Sturmian bounds for H₈⁷⁺ as a piece of the simple cubic lattice

Nuclei 1–8, each of charge 1, are fixed at (0,0,0), (0,0,1), (0,1,1), (1,0,0), (1,0,1), (1,1,1), (2,0,0) and (2,1,1), in units of 2. An electron in ℝ³, at distances r₁, …, r₈ from them, has H = −½Δ − 1/r₁ − … − 1/r₈ in atomic units. We enclose its ground energy E.

Bounds are rounded outwards (lower ones down, upper ones up), and the ratios Mv/v up for E's lower bound and down for its upper one. Gaps and percentages of −E come from the printed bounds.

The point group Cs makes the sites within {1,3}, {4,6} and {7,8} equivalent. The table gives the distances Rᵢⱼ, the potential of the other charges Zⱼ, and ⟨H⟩ (rounded up) in each nucleus's own 1s orbital. Distances, overlaps and matrices are shown rounded, but used unrounded.
site | to 1 | to 2 | to 3 | to 4 | to 5 | to 6 | to 7 | to 8 | Σ Zⱼ/Rᵢⱼ | 1s energy
1 | 0 | 2 | 2.83 | 2 | 2.83 | 3.46 | 4 | 4.90 | 2.45 | −2.88
2 | 2 | 0 | 2 | 2.83 | 2 | 2.83 | 4.47 | 4.47 | 2.65 | −3.06
4 | 2 | 2.83 | 3.46 | 0 | 2 | 2.83 | 2 | 3.46 | 2.78 | −3.19
5 | 2.83 | 2 | 2.83 | 2 | 0 | 2 | 2.83 | 2.83 | 2.91 | −3.31
7 | 4 | 4.47 | 4.90 | 2 | 2.83 | 3.46 | 0 | 2.83 | 2.17 | −2.63
Site 5 gives E ≤ −3.31, and merging all 8 units of charge gives E ≥ −32.

In the inner product of −½Δ + k²/2, k/rᵢ = Σₙ Pᵢₙ/n, where Pᵢₙ projects on the n² Sturmians of shell n about site i (hydrogen orbitals, all with exponent k). So H ≥ −k²/2 exactly when K = Σ ZᵢPᵢₙ/n is at most k (Birman–Schwinger). Past shell N, replacing 1/n by 1/(N+1) raises K and gives a lower bound on E, while replacing it by 0 gives an upper bound. As Σₙ Pᵢₙ = 1, either leaves a finite matrix.

For N = 1, K ≤ 4 + ½Σ ZᵢPᵢ₁, and that sum's nonzero eigenvalues are those of Mᵢⱼ = S(Rᵢⱼ)Zⱼ, with the overlap S(R) = (1+kR)e^(−kR). For a positive v, the top one lies between the least and greatest (Mv)ᵢ/vᵢ (Collatz–Wielandt). At k = 4.6, S(2) = 0.0010 and the rest are under 0.0005. With v = 1 the greatest ratio is 1.004. So K ≤ 4 + 1.004/2 ≤ 4.6, and E ≥ −10.58.
For the upper bound, K ≥ Σ ZᵢPᵢ₁. At k = 1.57, S(2) = 0.179, S(2.83) = 0.064, S(3.46) = 0.028, S(4) = 0.014, S(4.47) = 0.0072 and S(4.90) = 0.0040. Here are M, with its columns summed over equivalent sites, and a v:
M | 1,3 | 2 | 4,6 | 5 | 7,8 | v | Mv/v
1 | 1.064 | 0.179 | 0.207 | 0.064 | 0.018 | 4 | 1.656
2 | 0.358 | 1 | 0.128 | 0.179 | 0.014 | 5 | 1.638
4 | 0.207 | 0.064 | 1.064 | 0.179 | 0.207 | 5 | 1.633
5 | 0.128 | 0.179 | 0.358 | 1 | 0.128 | 6 | 1.597
7 | 0.018 | 0.007 | 0.207 | 0.064 | 1.064 | 3 | 1.573
So K reaches 1.573 ≥ 1.57, and E ≤ −1.23245.

More shells, with k tuned, give these bounds in interval arithmetic. Only functions invariant under Cs are needed, as the ground state is positive.
N | functions | tail 8/(N+1) | lower | upper | gap/(−E) | time
1 | 5 | 4 | −10.2 | −1.2 | 245% | 30 ms
2 | 23 | 8/3 | −5.63 | −1.98 | 100% | 20 ms
3 | 62 | 2 | −4.17 | −2.67 | 41% | 20 ms
4 | 130 | 8/5 | −3.82 | −3.18 | 17% | 40 ms
6 | 385 | 8/7 | −3.697 | −3.613 | 2.3% | 0.1 s
8 | 852 | 8/9 | −3.683 | −3.658 | 0.68% | 0.7 s
10 | 1595 | 8/11 | −3.679 | −3.666 | 0.35% | 2.7 s
From N = 6 to 10 the gap falls like N^−3.7. The upper bound passes site 5's −3.31 by N = 6. An uncertified Ritz calculation in 380 Gaussians gives −3.674.

A cut only misprices the weight beyond it. Here, uncertified, are the N = 10 trial state's weights ⟨Pᵢₙ⟩ in percent, the Gaussians' ⟨1/rᵢ⟩ = −∂E/∂Zᵢ, and the same derivative of the N = 2 lower bound.
site | n=1 | 2 | 3 | 4 | 5 | 6 | 7 | n>7 | ⟨1/rᵢ⟩ | at N=2
1 | 3.1 | 10.2 | 23.4 | 31.0 | 21.3 | 7.2 | 1.6 | 2.2 | 0.466 | 1.31
2 | 7.6 | 18.1 | 29.4 | 27.5 | 12.7 | 2.6 | 0.7 | 1.4 | 0.577 | 1.52
4 | 10.4 | 20.3 | 29.2 | 25.9 | 10.7 | 1.6 | 0.6 | 1.3 | 0.619 | 1.40
5 | 22.1 | 32.9 | 28.5 | 12.6 | 2.6 | 0.5 | 0.2 | 0.6 | 0.819 | 1.60
7 | 0.6 | 2.9 | 10.8 | 23.7 | 29.5 | 20.2 | 7.7 | 4.6 | 0.351 | 1.12
So ⟨−½Δ⟩ ≈ −3.674 + 2×0.466 + 0.577 + 2×0.619 + 0.819 + 2×0.351 ≈ 0.59. Cutting only some sites from 8 shells to 2 drops the lower bound from −3.683 to −4.160 for {7,8} (13% of −E), −4.001 for {1,3} (8.7%), −3.863 for {4,6} (4.9%), −3.782 for {2} (2.7%) and −3.719 for {5} (0.98%).

Taking one nucleus away, with the others fixed, releases its repulsion less the rise in E:
removed | N | new E | repulsion lost | net energy released
1 | 7 | [−3.273, −3.241] | [2.449, 2.450] | [2.011, 2.057]
2 | 11 | [−3.1959, −3.1878] | [2.654, 2.655] | [2.162, 2.185]
4 | 7 | [−3.186, −3.145] | [2.784, 2.785] | [2.250, 2.305]
5 | 9 | [−3.038, −3.019] | [2.914, 2.915] | [2.254, 2.287]
7 | 7 | [−3.357, −3.325] | [2.173, 2.174] | [1.819, 1.865]
These bounds don't decide whether losing 4 or 5 releases most.